Pairing of 36 active protons in orbits of a spherical Nilsson potential: quasi-spin bounds

Above a frozen core, the model keeps seven levels (0g9/2, 0g7/2, 1d5/2, 0h11/2, 1d3/2, 2s1/2, 0h9/2) at ε = 0, 4.3, 4.9, 6.3, 7.3, 7.6, 11.6 MeV, with room for 5, 4, 3, 6, 2, 1, 5 time-reversed pairs. Of the 36 protons, one in 0g9/2 and one in 0g7/2 stay unpaired (seniority 2), and their fixed energy 4.3 is left out. With p_j pairs in level j, and S₊ = Σ S_j₊ creating a pair in any state,
H = 8.6 p₂ + 9.8 p₃ + 12.6 p₄ + 14.6 p₅ + 15.2 p₆ + 23.2 p₇ − G S₊S₋, G = 2.5 MeV.
Bound the lowest energy E in this sector.

Bounds are rounded outwards (lower ones down, upper ones up), and the terms that go into them to the safe side. Gaps come from the printed numbers, unless stated otherwise.

Blocking leaves Ω = 4, 3, 3, 6, 2, 1, 5 places for 17 pairs. The levels are quasi-spins 2, 3/2, 3/2, 3, 1, 1/2, 5/2, with S_j₊S_j₋ = p_j(Ω_j − p_j + 1). The Fermi sea p = (4, 3, 3, 6, 1, 0, 0) gives E ≤ 145.4 − 2.5·(4·1 + 3·1 + 3·1 + 6·1 + 1·2) = 100.4. The total quasi-spin is ≤ 12, so its Casimir gives S₊S₋ ≤ 17·8 = 136 and E ≥ 145.4 − 2.5·136 = −194.6. The state φ that attains 136 fills each level to 17/24, and has energy (17/24)·291.2 − 340 ≤ −133.7.

Cauchy–Schwarz. Here the hole ordering S₊S₋ = S₋S₊ + 10 does better. With weights w = 0.159, 0.137, 0.137, 0.206, 0.108, 0.055, 0.198 of sum 1, S₋S₊ ≤ Σ S_j₋S_j₊/w_j, so H ≥ Σ f_j(p_j) − 25 with convex f_j:
f₁ = −(2.5/0.159)(p + 1)(4 − p), increments −31.4, 0, 31.4, 62.9
f₂ = 8.6 p − (2.5/0.137)(p + 1)(3 − p), increments −9.6, 26.8, 63.3
f₃ = 9.8 p − (2.5/0.137)(p + 1)(3 − p), increments −8.4, 28.0, 64.5
f₄ = 12.6 p − (2.5/0.206)(p + 1)(6 − p), increments −35.9, −11.7, 12.6, 36.9, 61.1, 85.4
f₅ = 14.6 p − (2.5/0.108)(p + 1)(2 − p), increments 14.6, 60.9
f₆ = 15.2 p − (2.5/0.055)(p + 1)(1 − p), increments 60.7
f₇ = 23.2 p − (2.5/0.198)(p + 1)(5 − p), increments −14.7, 10.6, 35.8, 61.1, 86.3
The 17 smallest increments end at 60.9 (next: 61.1) and give p = (3, 2, 2, 4, 2, 1, 3), so E ≥ −62.9 − 37.55 − 35.15 − 70.96 + 29.2 + 15.2 − 31.42 − 25 ≥ −218.6.

Pair vibrations (RPA). Close the lowest six levels, with 19 pairs and energy 175.2. Let b = S_j₋/√Ω_j above and S_j₊/√Ω_j below. Then b†b is at most the number of excitations and [b, b†] ≤ 1, so Bogoliubov's sum of squares for true bosons, if stable, still bounds H from below. Give the bosons the coupling 0.26, and bound the other 2.24 of G by the Casimir. The modes solve
4/z + 3/(z − 8.6) + 3/(z − 9.8) + 6/(z − 12.6) + 2/(z − 14.6) + 1/(z − 15.2) + 5/(23.2 − z) = 1/0.26.
At z = 18.22 the left side is at most 0.2196 + 0.3119 + 0.3563 + 1.0677 + 0.5525 + 0.3312 + 1.0041 < 1/0.26, so this chemical potential is stable, and the roots below that are ≤ 0.8, 8.95, 10.42, 13.82, 15.02 and 18.22. Their shifts from the closed levels give the zero-point energy, and the two missing pairs count at the chemical potential, so E ≥ 175.2 − 2·18.22 − (0.8 − 0) − (8.95 − 8.6) − (10.42 − 9.8) − (13.82 − 12.6) − (15.02 − 14.6) − (18.22 − 15.2) − 2.24·136 ≥ −172.4.

Two-level pieces. Write H as a sum of six pieces, each with one step of the spectrum and a share of G, so that E is at least the sum of their minima. With q pairs above level k, a piece is tridiagonal in q, for two quasi-spins that Perron–Frobenius makes maximal.
k | piece | quasi-spins | q | lowest ≥
1 | 8.6 q − 0.725 S₊S₋ | 2, 10 | 13 to 17 | 20.64
2 | 1.2 q − 0.125 S₊S₋ | 7/2, 17/2 | 10 to 17 | −3.03
3 | 2.8 q − 0.35 S₊S₋ | 5, 7 | 7 to 14 | −20.98
4 | 2 q − 0.275 S₊S₋ | 8, 4 | 1 to 8 | −26.80
5 | 0.6 q − 0.075 S₊S₋ | 9, 3 | 0 to 6 | −7.86
6 | 8 q − 0.95 S₊S₋ | 19/2, 5/2 | 0 to 5 | −103.47
Piece 1 has diagonal (33.5, 45, 59.4, 76.7, 96.9) and off-diagonal −0.725·(√392, √540, √480, √272). Shifted by −20.64, its pivots are 12.9, 8.34, 4.72, 2.58, 21 > 0.
Piece 5 has diagonal (−2.55, −3.45, −4.05, −4.35, −4.35, −4.05, −3.45) and off-diagonal −0.075·(√204, √480, √720, √840, √780, √504). Shifted by 7.86, its pivots are 5.31, 4.19, 3.17, 2.23, 1.39, 0.658, 0.10 > 0.
Piece 6 has diagonal (−48.45, −57.55, −62.85, −64.35, −62.05, −55.95) and off-diagonal −0.95·(√255, √512, √675, √672, √455). Shifted by 103.47, its pivots are 55.0, 41.7, 29.5, 18.5, 8.64, 0.014 > 0.
Summing all six, E ≥ −141.50.

Barta. No off-diagonal element of H is positive, so E is at least the least local energy Hψ/ψ of any ψ > 0. With the amplitude Π x_j^p_j on each placement of the 17 pairs, Hψ/ψ = Σ 2ε_j p_j − G[17 + (Σ p_j/x_j)(Σ (Ω_j − p_j) x_j)]. For x = 1, 0.881, 0.865, 0.826, 0.799, 0.79, 0.683, the five lowest of the 885 fillings p and the highest are
(4, 3, 3, 6, 0, 1, 0): 146 − 2.5·(17 + 19.4032·5.013) ≥ −139.68
(4, 3, 3, 6, 1, 0, 0): 145.4 − 2.5·(17 + 19.389·5.004) ≥ −139.66
(4, 0, 0, 5, 2, 1, 5): 223.4 − 2.5·(17 + 21.1429·6.064) ≥ −139.63
(4, 1, 0, 4, 2, 1, 5): 219.4 − 2.5·(17 + 21.0673·6.009) ≥ −139.59
(4, 0, 0, 6, 1, 1, 5): 221.4 − 2.5·(17 + 21.102·6.037) ≥ −139.59
(0, 3, 3, 6, 2, 1, 2): 221.6 − 2.5·(17 + 20.8346·6.049) ≥ −135.98
So E ≥ −139.68.

The projected BCS state (S₁₊ + 0.87 S₂₊ + 0.86 S₃₊ + 0.82 S₄₊ + 0.79 S₅₊ + 0.78 S₆₊ + 0.68 S₇₊)¹⁷|blocked⟩/17! has a squared norm of about 511, the t¹⁷ coefficient of (1 + t)⁴ (1 + 0.7569 t)³ (1 + 0.7396 t)³ (1 + 0.6724 t)⁶ (1 + 0.6241 t)² (1 + 0.6084 t) (1 + 0.4624 t)⁵. It has ⟨p⟩ ≈ 3.15, 2.20, 2.19, 4.26, 1.39, 0.688, 3.12 and, from unrounded values, Σ 2ε_j⟨p_j⟩ ≤ 197.1727 and ⟨S₊S₋⟩ ≥ 134.18668, so E ≤ 197.1727 − 2.5·134.18668 ≤ −138.294. Barta's least and greatest local energies Hψ/ψ for a converged ψ > 0 (885 components, 40 ms) give −138.297 ≤ E ≤ −138.296, with ⟨p⟩ ≈ 3.15, 2.21, 2.19, 4.26, 1.39, 0.690, 3.12. That upper bound is a gain of 238.696 MeV on the sea, of which this projected state misses 0.00084%.

The column G = 2.5 gives the gap from each lower bound above to −138.296, as a share of that gain. The other two use their own gains, and retuned, unrounded bounds.
method | G = 0.625 | G = 2.5 | G = 10 | time
Casimir | 144% | 24% | 5.3% | <1 ms
Cauchy–Schwarz | 49% | 34% | 30% | 80 ms
bosons | 70% | 14% | 3.3% | 0.2 s
two-level pieces | 25% | 1.3% | 0.074% | 0.2 s
Barta | 14% | 0.58% | 0.029% | 80 ms